The ground-state spin of spins 1 on a 12-site fragment of the square lattice

All 12 sites have spin s = 1. H = Σ J Sᵢ·Sⱼ over 15 bonds:
J = 4 on 1–2, 1–3, 2–4, 3–4, 4–6, 5–7, 6–7, 6–9, 7–10, 8–9, 8–11, 9–12, 11–12
J = −1 on 4–5, 9–10
Without diagonalizing, which total spin from 0 to 12 has the least energy E(S)? M is the total Sᶻ.

Bounds are rounded outwards (lower ones down, upper ones up). Differences and the percentage come from the printed bounds.

Lieb–Mattis fails on the loop 4–5–7–6–4, with its 3 antiferromagnetic bonds. A best collinear state turns 2, 3, 5, 6, 8, 10, 12 down and frustrates 4–5, 9–10, for an energy −54 + 2×2 = −50 and |M| = 2.

S(A) sums the spins on the sites A, and a ⊗ b → c gives the sizes of two spins and of their sum. In a coupled state Sᵢ acts as gᵢS(A) (projection theorem), with g = 1 at first. Joining A to B adds the energy K times the product S(A)·S(B), where K = Σ J gᵢgⱼ over the bonds between them:
  Align S(1,4) to 2: g = 1/2.
  Align S(2,3) to 2: g = 1/2.
  Align S(5,10) to 2: g = 1/2.
  Align S(8,12) to 2: g = 1/2.
  S(8,12) with S₁₁, 2 ⊗ 1 → 1: product (2 − 6 − 2)/2 = −3, K = 2×4×(1/2) = 4, energy −12; g scales by (6 − 3)/2 = 3/2 and −1/2.
  S(1,4) with S(2,3), 2 ⊗ 2 → 0: product (0 − 6 − 6)/2 = −6, K = 4×4×(1/2)×(1/2) = 4, energy −24.
  S₆ with S(8,11,12), 1 ⊗ 1 → 2: product (6 − 2 − 2)/2 = 1, K = 0, energy 0; g scales by 1/2 and 1/2.
  S(6,8,11,12) with S₉, 2 ⊗ 1 → 1: product (2 − 6 − 2)/2 = −3, K = 4×(1/2) + 2×4×(3/8) = 5, energy −15; g scales by (6 − 3)/2 = 3/2 and −1/2.
  S(5,10) with S(6,8,9,11,12), 2 ⊗ 1 → 3: product (12 − 6 − 2)/2 = 2, K = −1×(−1/2)×(1/2) = 0.25, energy 0.5; g scales by (6 + 2)/12 = 2/3 and 1/3.
  S(5,6,8…12) with S₇, 3 ⊗ 1 → 2: product (6 − 12 − 2)/2 = −4, K = 2×4×(1/3) + 4×(1/4) = 11/3, energy −44/3.
So min E ≤ −12 − 24 − 15 + 0.5 − 44/3 = −391/6, with S = 2 carried by S(5…12). A matrix-product state certifies E(2) ≤ −68.538. Any sector with a lower bound above that is out.

Split H − 9.3M into solvable pieces, whose minima add up to a lower bound. M′ is a piece's own M:
  0.65 S₁·S₂ − 1.3M′ is least at 1 ⊗ 1 → 1: 0.65×(−1) − 1.3×1 = −1.95; likewise S₁·S₃, S₈·S₁₁ and S₁₁·S₁₂
  −S₄·S₅ is least at 1 ⊗ 1 → 2: −1; likewise S₉·S₁₀
  0.65 S₄·S(2,6) − 1.3M′ is least at 1 ⊗ 2 → 1: 0.65×(−3) − 1.3×1 = −3.25; likewise S₄·S(3,6), S₉·S(6,8) and S₉·S(6,12)
  2.7 S₆·S(4,7,9) is least at 1 ⊗ 3 → 2: 2.7×(−4) = −10.8
  2.7 S₇·S(5,10) − 5.4M′ is least at 1 ⊗ 2 → 1: 2.7×(−3) − 5.4×1 = −13.5
  1.3 S₇·S(5,6,10) − 3.9M′ is least at 1 ⊗ 3 → 2: 1.3×(−4) − 3.9×2 = −13
  3.35 S(1,4)·S(2,3) − 6.7M′ is least at 2 ⊗ 2 → 1: 3.35×(−5) − 6.7×1 = −23.45; likewise S(8,12)·S(9,11)
Bonds in several pieces get their full J: 3.35 + 0.65 = 4 on 1–2, 2–4; 2.7 + 2×0.65 = 4 on 4–6; 2.7 + 1.3 = 4 on 5–7, 6–7 (and bonds equivalent by symmetry). The pieces' fields total 6.7 + 2×1.3 = 9.3 on 1, 2, 3, 4, 8, 9, 11, 12; 5.4 + 3.9 = 9.3 on 5, 7, 10; 3.9 + 4×1.3 = 9.1 on 6. The field missing on single spins costs at most 0.2×1 = 0.2. The sum is −4×1.95 − 2×1 − 4×3.25 − 10.8 − 13.5 − 13 − 2×23.45 − 0.2 = −107.2, so at M = S, E(S) ≥ −107.2 + 9.3S. That reaches −68.538 at S ≈ 4.16, and excludes S ≥ 5.

A moment bound minimizes ⟨H⟩ requiring only ⟨O†O⟩ ≥ 0 for spin polynomials O of a given degree (at degree 3, scalars and vectors on connected sites), and that S² acts as S(S+1) in the moments used. Optimality adds two facts about a sector's lowest state: ⟨[H, Sᵢ·Sⱼ×Sₖ]⟩ = 0, and ⟨[O, [H, O]]⟩ ≥ 0 for O = Σ c Sᵢ·Sⱼ. Certified bounds on E(S) (costs are for S = 2), with a dash where one wasn't run:
S | multiplets | degree 1 (26 moments, <0.1 s) ≥ | degree 2 (654, 0.4 s) ≥ | + optimality (654, 1 s) ≥ | + degree 3 (1686, 4 s) ≥ | trial ≤
0 | 4213 | −95.433 | −66.848 | – | – | –
1 | 11,298 | −98.623 | −68.278 | −68.147 | −67.690 | −67.420
2 | 15,026 | −99.847 | −68.990 | −68.883 | −68.611 | −68.538
3 | 14,938 | −98.555 | −65.537 | −65.338 | −64.716 | −64.140
4 | 12,078 | −94.607 | −59.765 | – | – | –
The spins not listed are already excluded.

Degree 1 removes none; degree 2 removes S = 0, 1, 3 and 4. E(2) is enclosed to 0.073 (0.11% of 68.538). So the ground state has S = 2, as the collinear state suggests. The lowest level of another spin lies between −67.69 + 68.538 = 0.848 and −67.42 + 68.611 = 1.191 higher.

Uncertified mean ⟨Sᶻᵢ⟩ at M = S = 2 in the last relaxation (trial state in brackets): −0.34 (−0.34) on {1,11}, 0.43 (0.43) on {2,3,8,12}, −0.39 (−0.40) on {4,9}, 0.86 (0.86) on {5,10}, 0.66 (0.67) on {6}, −0.64 (−0.64) on {7}. Over all sites they add up to M, apart from rounding.